Twelve spin-polarized electrons on Haldane's sphere at 2l = 23 with Coulomb repulsion in the n = 2 level

N = 12 spin-polarized electrons share the 24 orbitals of one Landau level on a sphere, a finite shell with l = 23/2. That is the value 2l = (7/3) N − 5 of Jain's ν = 3/7 state. With n_m the number of pairs of angular momentum 2l − m (m odd), and Haldane's pseudopotentials V_m as coefficients,
H = 0.4323 n₁ + 0.3942 n₃ + 0.3355 n₅ + 0.2704 n₇ + 0.2386 n₉ + 0.2188 n₁₁ + 0.2055 n₁₃ + 0.1962 n₁₅ + 0.1897 n₁₇ + 0.1854 n₁₉ + 0.1828 n₂₁ + 0.1817 n₂₃.
These are the rounded values for 1/r (in units of e²/εℓ) in the n = 2 Landau level, with r the chord in magnetic lengths ℓ and radius √(19/2). There is no neutralizing background. Bound the ground-state energy E.

Bounds are rounded outwards (lower ones down, upper ones up), and the certificate's constant down. Gaps come from the printed numbers, and the shares of the excess are rounded to sum to 100%.

The 12 numbers n_m ≥ 0 sum to 66. Spread evenly over the pair states they give 19.662, the mean energy of all 2,704,156 states. The occupations 111000000001111111110000 of the L_z orbitals give E ≤ 19.057. An unrestricted determinant (0.1 s) gives E ≤ 19.027. The best vector in 61,108 occupation states (11 s) gives E ≤ 18.931. Gaps to the best upper bound are given as shares of the 0.731 gained below that mean.

Minimizing ⟨H⟩ over mean n_m, under conditions that every state obeys, bounds E from below. The rank-k density multipole has the square G_k = 12 + 2 Σ R_k(m) n_m ≥ 0, where the 6j symbol in R_k(m) = 24(−1)^m{23/2 23/2 23−m; 23/2 23/2 k} makes it a polynomial in x = (23 − m)(24 − m)/287.5 − 1: R₁ = x, R₂ = (1725 x² + 6 x − 575)/1144.
With G₁ alone, the minimum 17.486 has n₇ ≈ 54.68 and n₉ = 351/31, where R₁ ≈ −0.054, −0.270 and G₁ = 0. Dually, with rounded multipliers, every V_m ≥ 0.2783 + 0.1475 R₁, and Σ R_k n_m ≥ −6, so E ≥ 66·0.2783 − 6·0.1475 ≥ 17.482.
With G₁ and G₂ alone, the minimum 18.433 has n₁ ≈ 15.57, n₉ ≈ 44.62 and n₂₃ = 447/77, where R₂ ≈ 0.372, −0.394, 1.000 and G₁ = G₂ = 0. Dually, again with rounded multipliers, every V_m ≥ 0.2973 + 0.1572 R₁ + 0.0415 R₂, so E ≥ 66·0.2973 − 6·0.1987 ≥ 18.429.
With G₁, …, G₅ alone, the minimum 18.524 has n₁ ≈ 14.04, n₇ ≈ 22.93, n₉ ≈ 13.18 and n₁₅ ≈ 15.85, where R₅ ≈ −0.456, −0.073, −0.350, 0.422 and G₁ = G₂ = G₅ = 0.
With G₁, …, G₆ alone, the minimum 18.615 has n₁ ≈ 13.51, n₃ ≈ 2.45, n₇ ≈ 22.12, n₁₁ ≈ 7.74, n₁₃ ≈ 19.61 and n₂₃ ≈ 0.558, where R₆ ≈ −0.451, 0.348, −0.318, 0.337, 0.158, 1.000 and G₁ = G₂ = G₄ = G₅ = G₆ = 0.
Each row gives the bound, and the multipole that its minimum violates most, both from unrounded n_m.
conditions | E ≥ | gap | worst multipole | time
G_k, k ≤ 1 | 17.486 | 198% | G₂ = −51 | <1 ms
G_k, k ≤ 2 | 18.433 | 68% | G₅ = −45 | <1 ms
G_k, k ≤ 3 | 18.433 | 68% | G₅ = −45 | <1 ms
G_k, k ≤ 4 | 18.433 | 68% | G₅ = −45 | <1 ms
G_k, k ≤ 5 | 18.524 | 56% | G₆ = −23 | 1 ms
G_k, k ≤ 6 | 18.615 | 43% | G₁₀ = −13 | 2 ms
G_k, k ≤ 8 | 18.659 | 37% | G₁₀ = −3.9 | 2 ms
G_k, k ≤ 10 | 18.664 | 37% | G₁₅ = −5.3 | 2 ms
G_k, k ≤ 12 | 18.666 | 36% | G₁₅ = −3.9 | 3 ms
G_k, k ≤ 16 | 18.672 | 35% | all ≥ 0 | 7 ms
Onsager's choice, subtracting the potential's own multipole expansion, gives 17.748 (gap 162%).

A rounded certificate for the full linear program subtracts
0.0895 G₁ + 0.0237 G₂ + 0.0064 G₄ + 0.0162 G₅ + 0.0125 G₆ + 0.0026 G₇ + 0.0025 G₁₀ + 0.0016 G₁₅
from H, leaving the constant −1.86000 and pair energies ≥ 0.31099. So E ≥ 66·0.31099 − 1.86000 ≥ 18.665. The best trial state's excess of 0.266 over that sits, by unrounded values, in G₅ (25%), G₆ (23%), G₂ (14%), G₄ (12%), G₇ (8%) and G₁₀ (6%), with the other 12% in smaller terms. The unrounded certificate, which isn't printed, proves the stronger 18.672.

For cubic O, O†O + OO† has no three-body part, so it constrains the n_m too. Its positivity for O = a†a†a† (T1: 30 blocks up to 4×4, 40 ms) gives 18.823 (gap 15%). Adding O = a†a†a (T2: 34 blocks up to 12×12, 0.2 s) gives 18.862 (gap 9.4%). In all, 18.862 ≤ E ≤ 18.931, with the lower bound from the run with T2, whose own certificate isn't printed.

The mean n_m for m ≤ 19 at each optimum, and the structure factor from all the unrounded n_m (uncertified):
m | x | spread evenly | linear program | + T1, T2 | best trial
1 | 0.76 | 10.76 | 12.81 | 10.68 | 10.05
3 | 0.46 | 9.80 | 3.69 | 6.21 | 7.01
5 | 0.19 | 8.85 | 1.23 | 5.15 | 6.55
7 | −0.05 | 7.89 | 17.19 | 11.65 | 9.70
9 | −0.27 | 6.93 | 3.94 | 8.36 | 9.01
11 | −0.46 | 5.98 | 12.30 | 8.98 | 8.49
13 | −0.62 | 5.02 | 8.30 | 6.26 | 5.92
15 | −0.75 | 4.07 | 6.39 | 4.66 | 4.50
17 | −0.85 | 3.11 | 0 | 2.45 | 2.76
19 | −0.93 | 2.15 | 0 | 1.06 | 1.49
G_k/12 for k = 1, …, 12, linear program: 0, 0, 2.51, 0, 0, 0, 0, 1.30, 0.65, 0, 0.37, 1.38.
+ T1, T2: 0.00, 0.09, 1.68, 0.38, 0.21, 0.28, 0.55, 0.75, 0.58, 0.44, 0.55, 0.89.
Best trial: 0.00, 0.13, 1.46, 0.40, 0.34, 0.41, 0.64, 0.58, 0.60, 0.55, 0.60, 0.72.

Adding ⟨H⟩ ≤ 18.931 and extremizing each quantity proves that every ground state has 8.93 ≤ ⟨n₁⟩ ≤ 11.58, 4.76 ≤ ⟨n₃⟩ ≤ 8.98, 11.07 ≤ ⟨G₃⟩ ≤ 21.26 and G₁ ≤ 0.866. As L(L + 1) = 143.75 G₁, its angular momentum is L ≤ 10, out of a possible 72.